Temple and Lehmann bounds for the isochrone potential in the p wave

In the continuum in three dimensions, H = −½∇² + V(r) (ħ = 1, unit mass), with V(r) = −4/(1 + √(1 + r²)). Bound the lowest level E with ℓ = 1, using N-term polynomials in r times r² e^(−0.8r) or in r² times r² e^(−0.125r²) as reduced radial functions. Errors are relative to the binding energy.

Bounds are rounded outwards (lower ones down, upper ones up), and Temple's parameter ρ is rounded down. Errors and the gap come from the printed numbers.

Temple's bound, E ≥ ⟨H⟩ − σ²/(ρ − ⟨H⟩) with σ² = ⟨H²⟩ − ⟨H⟩², follows from (H − E)(H − ρ) ≥ 0. It needs a ρ above ⟨H⟩ and no higher than the rest of this sector's spectrum. Interval arithmetic shows V ≥ −0.1997 − 2.325/r. That Coulomb potential, a constant plus ½[−b/r] with b = 4.65, adds ½[−b²/(2n + 4)²] to that constant for n nodes. It therefore has its second level at −0.1997 + ½[−(4.65/6)²] ≈ −0.5000, so take ρ = −0.51. For reference, node counting gives −0.70111103 < E < −0.70111102. The tables give the N-term Ritz upper bound, that state's variance and Temple bound, and Lehmann's lower bound. Brackets give errors from the middle of the node count's interval.

For u = r² e^(−0.8r), Hu/u = 1.6/r − 0.32 − 4/(1 + √(1 + r²)). ⟨1/r⟩ = 2/5 = 0.4 and ⟨1/(1 + √(1 + r²))⟩ ≈ 0.2527926, so ⟨H⟩ ≈ −0.691170. The square is 2.56/r² − 1.024/r + 0.1024 − 12.8/(r(1 + √(1 + r²))) + 2.56/(1 + √(1 + r²)) + 16/(1 + √(1 + r²))², so ⟨H²⟩ ≈ 0.54613 − 0.40960 + 0.10240 − 1.48950 + 0.64715 + 1.10732 ≈ 0.50390 and σ² ≈ 0.02618. Temple subtracts 0.02618/0.1812 ≈ 0.1445.
With u normalized and ru added, the matrices of 1, H and H² are S ≈ [[1, 3.125], [3.125, 11.7188]], H ≈ [[−0.69117, −2.17595], [−2.17595, −7.4955]] and G ≈ [[0.503899, 1.48844], [1.48844, 5.00123]]. From the unrounded entries, Ritz's equation is λ² + 1.02169λ + 0.228313 ≈ 0. Lehmann's bound, the best Temple bound in the span, is the root below ρ of det(G − ρH − λ(H − ρS)), here λ² − 0.0395036λ − 0.549052 ≈ 0.
N | Ritz | its σ² | its Temple bound | Lehmann
1 | −0.6911 (1.4%) | 0.0262 | −0.836 (19%) | −0.836 (19%)
2 | −0.6915 (1.4%) | 0.0216 | −0.811 (16%) | −0.722 (3.0%)
3 | −0.6992 (0.27%) | 0.00348 | −0.718 (2.4%) | −0.7061 (0.71%)
4 | −0.7009907 (0.017%) | 0.0001432 | −0.70175 (0.091%) | −0.70166 (0.078%)
6 | −0.701097 (0.0020%) | 0.000162 | −0.70195 (0.12%) | −0.70143 (0.045%)
8 | −0.7011086 (0.00035%) | 0.0000295 | −0.70127 (0.023%) | −0.701159 (0.0068%)
At N = 8 (1.8 s), the Ritz state's innermost 1% of probability carries 88% of σ², and its outermost 1% carries 2%. The node count's ρ = −0.418 would take Lehmann's bound to −0.701140 (0.0041%).

For u = r² e^(−0.125r²), Hu/u = 0.625 − 0.03125r² − 4/(1 + √(1 + r²)). ⟨r²⟩ = 10 and ⟨1/(1 + √(1 + r²))⟩ ≈ 0.25054305, so ⟨H⟩ ≈ −0.6896722. The square is 0.390625 − 0.0390625r² + 0.0009765625r⁴ − 5/(1 + √(1 + r²)) + 0.25r²/(1 + √(1 + r²)) + 16/(1 + √(1 + r²))², so ⟨H²⟩ ≈ 0.390625000 − 0.390625000 + 0.136718750 − 1.252715240 + 0.546971486 + 1.054646276 ≈ 0.48562127 and σ² ≈ 0.0099735. Temple subtracts 0.0099735/0.17967 ≈ 0.05551.
Adding r²u gives S ≈ [[1, 10], [10, 140]], H ≈ [[−0.689672, −6.87654], [−6.87654, −81.53]] and G ≈ [[0.485621, 4.84422], [4.84422, 53.6209]]. From the unrounded entries, Ritz's equation is λ² + 1.0138312λ + 0.22355324 ≈ 0. Lehmann's is λ² + 0.921745λ + 0.131705 ≈ 0.
N | Ritz | its σ² | its Temple bound | Lehmann
1 | −0.6896 (1.6%) | 0.00997 | −0.746 (6.4%) | −0.746 (6.4%)
2 | −0.6897 (1.6%) | 0.00994 | −0.746 (6.4%) | −0.745 (6.3%)
3 | −0.69965 (0.21%) | 0.00273 | −0.715 (2.0%) | −0.713 (1.7%)
4 | −0.6998 (0.19%) | 0.00229 | −0.712 (1.6%) | −0.7108 (1.4%)
6 | −0.70088 (0.033%) | 0.000673 | −0.7045 (0.48%) | −0.7041 (0.43%)
8 | −0.701053 (0.0083%) | 0.000236 | −0.7023 (0.17%) | −0.7022 (0.16%)
At N = 8 (2.0 s), the Ritz state's innermost 1% of probability carries 39% of σ², and its outermost 1% carries 7%.

With ρ = −0.51, the tables give at best −0.701159 ≤ E ≤ −0.7011086, a gap of 0.0072%.